A three-state model of the dipole moment μ_z of acrylonitrile, bounded by hand

Acrylonitrile, C₃H₃N, is the planar all-trans zigzag CH₂–CH(CN), numbered 1 to 2 in that order, with C3–N4 on C2. Its chain bonds lie in the yz plane at ±30° to +y, with the even atoms towards +z, and all its angles are 120° (180° at a triple bond), with the zigzag continued by the CN on C2. It has C1–C2 = 1.34, C2–C3 = 1.43, C3–N4 = 1.16 and C–H = 1.09 Å. Take the Coulomb Hamiltonian Ĥ of 4 π electrons (24 more are frozen) in 4 orbitals: π₁² π₂² of Hartree–Fock (RHF) in cc-pVDZ, and the 2 virtual π combinations closest to the STO-3G space. A is the dipole moment μ_z, Σqz over all charges q, about the centre of nuclear charge (in D).

Keep only the RHF determinant Φ and the normalized parts π₂² → π₃² of ĤΦ and π₁ → π₃ of AΦ. In that order, rounding defines a finite model. With rows separated by semicolons, the energy above Φ's, in 0.01 Eh, is
H = [0, 9, 0; 9, 65, −7; 0, −7, 51],
and A = 1.616 + 0.1B, with
B = [0, 0, 20; 0, 2, 0; 20, 0, −6].
Enclose ⟨B⟩ in the lowest eigenvector ψ of H, whose eigenvalue is E₀. Bounds are rounded outwards.

The bounds on s² and 2sΔ, and the second proof's energy U, are rounded up before they are used. Widths and the percentage come from the printed numbers.

Without its first row and column, H has Gershgorin discs that start at 65 − 7 = 58 and 51 − 7 = 44. By interlacing, its second eigenvalue is at least β = 44. The discs of B give −26 ≤ B ≤ 20. A trial vector with mean energy U and variance σ² is within an angle of ψ whose sine s obeys s² ≤ σ²/(σ² + (β − U)²). If B has mean b and variance Δ² in it, splitting ψ along and across it gives b − 2sΔ − s²(b + 26) ≤ ⟨B⟩ ≤ b + 2sΔ + s²(20 − b).

Φ itself has U = b = 0, σ² = 9² = 81 and Δ² = 20² = 400. So s² ≤ 81/(81 + 44²) ≈ 0.0402, 2sΔ ≤ 8.02, and ⟨B⟩ lies in [−10, 9].

First-order perturbation theory gives (1, −9/65, 0/51), and 20 times that rounds to v = (20, −3, 0). Then v·v = 409, Hv = (−27, −15, 21) and Bv = (0, −6, 400), so U = −495/409 ≈ −1.21027, σ² = 1395/409 − U² ≈ 1.9460, b = 18/409 ≈ 0.044 and Δ² = 160036/409 − b² ≈ 391.3. So s² ≤ 1.9460/(1.9460 + 45.21²) ≈ 0.000952, 2sΔ ≤ 1.23, and ⟨B⟩ lies in [−1.3, 1.3].

Correcting each entry but the first by its residual over H_ii − U gives (20, −3 + 18.6/66.2, −21/52.2), and 5 times that rounds to v = (100, −14, −2). Then v·v = 10200, Hv = (−126, 4, −4) and Bv = (−40, −28, 2012), so U = −12648/10200 ≈ −1.2400000, σ² = 15908/10200 − U² ≈ 0.022008, b = −7632/10200 ≈ −0.748 and Δ² = 4050528/10200 − b² ≈ 396.6. So s² ≤ 0.022008/(0.022008 + 45.24²) ≈ 1.08×10⁻⁵, 2sΔ ≤ 0.131, and ⟨B⟩ lies in [−0.88, −0.61].

Correcting each entry but the first by its residual over H_ii − U gives (100, −14 + 13.4/66.2, −2 + 6.5/52.2), and 5 times that rounds to v = (500, −69, −9). Then v·v = 254842, Hv = (−621, 78, 24) and Bv = (−180, −138, 10054), so U = −316098/254842 ≈ −1.240368542, σ² = 392301/254842 − U² ≈ 0.00087499, b = −170964/254842 ≈ −0.671 and Δ² = 101134360/254842 − b² ≈ 396.4. So s² ≤ 0.00087499/(0.00087499 + 45.24²) ≈ 4.28×10⁻⁷, 2sΔ ≤ 0.0261, and ⟨B⟩ lies in [−0.697, −0.644].

A second proof needs no gap. If H + λB − L is positive, its mean in ψ gives λ⟨B⟩ ≥ L − E₀ ≥ L − U, with U = −1.24036 from the last v. Each L is just under the lowest eigenvalue of H + λB, found numerically, at the best of 12 round λ of each sign. For λ = 0.002 and L = −1.2418 that matrix is [1.2418, 9, 0.04; 9, 66.2458, −7; 0.04, −7, 52.2298]. Eliminating from the last row up, exactly but shown rounded, leaves [1.241769, 9.005361; 9.005361, 65.307638], and finally 1.241769 − 9.005361²/65.307638 ≈ 8×10⁻⁶. All pivots are positive, so ⟨B⟩ ≥ (−1.2418 + 1.24036)/0.002 = −0.72.

For λ = −0.002 and L = −1.23904 that matrix is [1.23904, 9, −0.04; 9, 66.23504, −7; −0.04, −7, 52.25104]. Eliminating from the last row up, exactly but shown rounded, leaves [1.239009, 8.994641; 8.994641, 65.29726], and finally 1.239009 − 8.994641²/65.29726 ≈ 5×10⁻⁶. All pivots are positive, so ⟨B⟩ ≤ (−1.23904 + 1.24036)/(−0.002) = −0.66.

The first proof's best interval is 1.1 times narrower than the second's. Together they put ⟨B⟩ in [−0.697, −0.66], and this model's ⟨A⟩ in [1.5463, 1.55] D. Diagonalization (uncertified) gives E₀ = −1.24038, a second eigenvalue of 48.3 against β = 44, and ⟨B⟩ = −0.689, of whose size the width is 5.4%. With all ¹A′ states of these orbitals, ⟨A⟩ would be 1.62; the bounds cover neither the truncation nor the rounding.